Cutting a C₂₀H₁₂ cation with one pentagon, three hexagons and one heptagon into fragments: lower bounds in the extended Hubbard model

The neutral parent is C₂₀H₁₂, with the SMILES C1=CC2=CC=C3C2=C2C(=C1)C=CC=C2C1=CC=CC=C31. Its 20 carbons, numbered in that order, have one π orbital each, and the 24 bonds are 1–2–…–10, 11–12–…–20, 1–10, 3–7, 6–20, 8–14, 9–11 and 15–20. The Hamiltonian is H = −Σ tᵢⱼhᵢⱼ + U Σ nᵢ↑nᵢ↓ + V Σ (nᵢ − 1)(nⱼ − 1), where hᵢⱼ = Σσ (c†ᵢσ cⱼσ + h.c.) hops along a bond. The hopping tᵢⱼ is 0.9 on 3–7, and 1 on the other bonds, with U = 8 and V = 1 on the bonds.

We bound E₀, the lowest energy of this finite lattice model with 19 π electrons, using interacting pieces of at most seven atoms.

Bounds are rounded outwards (lower ones down, upper ones up, after a tiny safety margin that can shift even round values). Gaps and percentages come from the printed numbers.

From above, the best determinant found gives −7.611 and a matrix-product state of bond dimension 300 gives E₀ ≤ −10.147, with a hopping energy of −16.8. For a lower bound, put xᵢ = nᵢ − 1 and qᵢ = xᵢ²/2. Since Σxᵢ = −1, the on-site terms equal 8Σqᵢ − 4, and any multiple μ(Σxᵢ + 1) can be subtracted. If H is cut into pieces, E₀ is at least the sum of their lowest eigenvalues, each taken over all electron numbers N and spins S (Anderson's bound).

Start with the bonds. Each term is shared equally among those of the 24 pieces that contain it. Here μ = −4.2, which leaves a constant of 0.2. Like pieces share a row.

piece | how many | N, S | energy ≥
−h₁₂ + 4(q₁ + q₂) + 2.1(x₁ + x₂) + x₁x₂ | 8 | 1, 1/2 | −1.101
−h₂₃ + 4q₂ + (8/3)q₃ + 2.1x₂ + 1.4x₃ + x₂x₃ | 8 | 2, 0 | −1.185
−0.9h₃₇ + (8/3)(q₃ + q₇) + 1.4(x₃ + x₇) + x₃x₇ | 1 | 2, 0 | −1.151
−h₆₇ + (8/3)(q₆ + q₇) + 1.4(x₆ + x₇) + x₆x₇ | 7 | 2, 0 | −1.334

So E₀ ≥ 0.2 − 8×1.101 − 8×1.185 − 1.151 − 7×1.334 = −28.577. The pieces' ground states disagree: ⟨q₂⟩ is 0.134 in {2, 3} but 0.250 in {1, 2} (the trial state has 0.069). Moving a little of a term to the piece where it contributes the higher energy raises the sum.

The next table tunes the shares, then adds a free-electron piece that spans the whole graph (its minimum is −Σ|one-electron levels|), and then lets overlapping pieces trade terms Sᵢ·Sⱼ, xᵢxⱼ and longer hops that cancel in the sum. Each entry has its own tuned μ.

pieces | how many | atoms in each | equal | tuned | free piece | trades | gap/hopping energy | seconds
bonds | 24 | 2 | −27.93 | −27.73 | −22.21 | −22.21 | 72% | 3.6
stars (an atom and its neighbours) | 20 | 3–4 | −15.92 | −13.87 | −13.87 | −13.79 | 22% | 9.5
connected triples | 36 | 3 | −18.10 | −16.45 | −16.43 | −16.15 | 36% | 11
pentagons, hexagons and heptagons | 5 | 5–7 | −13.54 | −13.19 | −13.19 | −13.19 | 18% | 84
connected sets of four | 64 | 4 | −17.58 | −13.33 | −13.33 | −13.04 | 17% | 220
bonds with all their neighbours | 24 | 4–6 | −15.27 | −12.77 | −12.77 | −12.40 | 13% | 110

For the bonds with all their neighbours, the three steps remove 49%, 0% and 7% of the equal shares' gap. The connected sets of four end above the pentagons, hexagons and heptagons, although the latter have up to seven atoms.

Here is a whole certificate on the pentagons, hexagons and heptagons, with the shares from the column “tuned” rounded. Here μ = −2.4, which leaves a constant of −1.6. A piece's slack is its mean in the trial state less its bound.

piece | copies | N, S | energy ≥ | slack
−(h₁₂ + h₁,₁₀ + h₂₃ + h₉,₁₀) − 0.4h₃₇ − 0.5h₇₈ − 0.6h₈₉ + 8(q₁ + q₂ + q₁₀) + 4.4q₃ + 3.3q₇ + 3.1q₈ + 4.3q₉ + 2.4(x₁ + x₂ + x₁₀) + 0.9x₃ + 0.6(x₇ + x₈) + x₉ + x₁x₂ + x₁x₁₀ + x₂x₃ + x₃x₇ + x₉x₁₀ + 0.3x₇x₈ + 0.4x₈x₉ | 1 | 7, 1/2 | −2.392 | 0.514
−(h₃₄ + h₄₅ + h₅₆) − 0.5(h₃₇ + h₆₇) + 3.6q₃ + 8(q₄ + q₅) + 3.3q₆ + 1.5q₇ + 1.5x₃ + 2.4(x₄ + x₅) + 1.3x₆ + 0.5x₇ + x₃x₄ + x₄x₅ + x₅x₆ + 0.1x₆x₇ | 1 | 4, 1 | −1.976 | 0.550
−0.5(h₆₇ + h₇₈) − (h₆,₂₀ + h₁₄,₁₅) − 0.7h₈,₁₄ − 0.6h₁₅,₂₀ + 4.7(q₆ + q₂₀) + 3.2q₇ + 2.9q₈ + 4.6q₁₄ + 4.8q₁₅ + 1.1x₆ + 1.3x₇ + 1.2(x₈ + x₁₄) + x₁₅ + x₂₀ + 0.9x₆x₇ + x₆x₂₀ + x₁₄x₁₅ + 0.7x₇x₈ + 0.3x₈x₁₄ + 0.4x₁₅x₂₀ | 1 | 5, 1/2 | −2.512 | 1.245
−0.4h₈₉ − 0.3h₈,₁₄ − (h₉,₁₁ + h₁₁,₁₂ + h₁₂,₁₃ + h₁₃,₁₄) + 2q₈ + 3.7q₉ + 8(q₁₁ + q₁₂ + q₁₃) + 3.4q₁₄ + 0.6x₈ + 1.4x₉ + 2.4(x₁₁ + x₁₂ + x₁₃) + 1.2x₁₄ + 0.6x₈x₉ + 0.7x₈x₁₄ + x₉x₁₁ + x₁₁x₁₂ + x₁₂x₁₃ + x₁₃x₁₄ | 1 | 5, 1/2 | −2.260 | 0.422
−(h₁₅,₁₆ + h₁₆,₁₇ + h₁₇,₁₈ + h₁₈,₁₉ + h₁₉,₂₀) − 0.4h₁₅,₂₀ + 3.2q₁₅ + 8(q₁₆ + q₁₇ + q₁₈ + q₁₉) + 3.3q₂₀ + 1.4(x₁₅ + x₂₀) + 2.4(x₁₆ + x₁₇ + x₁₈ + x₁₉) + x₁₅x₁₆ + x₁₆x₁₇ + x₁₇x₁₈ + x₁₈x₁₉ + x₁₉x₂₀ + 0.6x₁₅x₂₀ | 1 | 5, 1/2 | −2.555 | 0.416

So E₀ ≥ −1.6 − 2.392 − 1.976 − 2.512 − 2.260 − 2.555 = −13.295. The slacks add up to 3.147, which is this certificate's gap up to rounding, and 40% of that lies in the piece on {6, 7, 8, 14, 15, 20}. The best entry in the table of all the cuts gives −12.40 ≤ E₀ ≤ −10.147.